A one-dimensional cluster ABC with contact forces

The real line holds one particle A of mass 2, one particle B of mass 4 and one particle C of mass 1. H = Σpᵢ²/2mᵢ + Σgᵢⱼδ(xᵢ − xⱼ) over three pairs (ħ = 1), where g(AB) = 0, g(AC) = −1 and g(BC) = −3. Is ABC stable, and where is the bottom E of its spectrum?

Decimal bounds, including those on the margin of stability, are rounded outwards (lower ones down, upper ones up). Percentages come from the printed bounds.

A pair of reduced mass μ has the cusp exp(−κ|x|), with κ = −μg: κ(AB) = 0 × 4/3 = 0, κ(AC) = 1 × 2/3 = 2/3 and κ(BC) = 3 × 4/5 = 12/5. So AC is bound at −½ × 2/3 × 1 = −1/3 and BC is bound at −½ × 12/5 × 3 = −18/5.

Hall–Post: the internal kinetic energy is the sum of the pairs' relative ones with weights (mᵢ + mⱼ)/7, and each weight divides that pair's energy. That gives E ≥ −(1/3)/(3/7) − (18/5)/(5/7) = −1309/225 ≥ −5.8178.

Barta: E is at least the least Hψ/ψ of any positive ψ. The product ψ of the three cusps cancels every δ, and decays in each gap at the rate a = Σκ of the pairs spanning it. With vᵢ = −∂ᵢ ln ψ/mᵢ, the three orderings up to reflection have
ordering | a | v | Hψ/ψ = −Σ½mv² | probability
ABC | 2/3, 46/15 | −1/3, −3/5, 46/15 | −1/9 − 18/25 − 1058/225 = −83/15 | 9/23
ACB | 2/3, 12/5 | −1/3, −26/15, 3/5 | −1/9 − 338/225 − 18/25 = −7/3 | 1/2
BAC | 12/5, 46/15 | −3/5, −1/3, 46/15 | −18/25 − 1/9 − 1058/225 = −83/15 | 5/46
The least value, in ABC and BAC, proves E ≥ −83/15 ≥ −5.5334. The probabilities go as 1/Πa, and averaging gives E ≤ −59/15 ≤ −3.9333.

The v need not be a gradient. Squaring ∂ᵢ + mᵢvᵢ proves E ≥ −max Σ½mv² whenever the separation speeds of two neighbours, before and after their exchange, add up to at least −2g: 0 for AB, 2 for AC and 6 for BC. The optimum rounds to this, with v reversed and negated in mirror images.
ordering | v | Σ½mv²
ABC | −0.42, −0.46, 2.69 | 4.21765
ACB | −0.84, −1.95, 0.9 | 4.22685
BAC | −0.46, −0.42, 2.69 | 4.21765
In ABC, for instance, AB has −0.04 + 0.04 = 0 with BAC and BC has 3.15 + 2.85 = 6 with ACB. Hence E ≥ −4.22685.

For an upper bound, let the rate in a gap depend freely on the two groups that it separates: a = 1.1 for A–BC, 2.9 for B–AC and 2.8 for C–AB.
ordering | probability, rounded to sum to 1 | v | Σ½mv² | contacts Σga
ABC | 0.4265 | −0.55, −0.425, 2.8 | 4.584 | −8.4
ACB | 0.4117 | −0.55, −1.8, 0.725 | 2.974 | −1.1 − 8.7 = −9.8
BAC | 0.1618 | −0.725, 0.05, 2.8 | 4.974 | −2.8
The unrounded entries give E ≤ −4.0866, and sums of 3, 8 and 24 such functions give −4.1106, −4.1225 and −4.1256 (0.45 s).

Against E ≤ −4.1256, relative gaps are 41% for Hall–Post, 34% for Barta and 2.3% for the unrounded v, whose bound is −4.2208 (6 ms). Uncertified, the optimum's multipliers (and the trial state) give probability 0.453 (0.439) to ABC, 0.338 (0.392) to ACB and 0.209 (0.169) to BAC, while ⟨δ⟩ is 0.77 (0.88) for AB, 1.12 (0.95) for AC and 2.44 (2.43) for BC.

Thresholds are −18/5 for A + BC, −1/3 for B + AC and 0 for C + AB. So ABC is stable, by at least 0.5256 and at most 0.6208, against A + BC.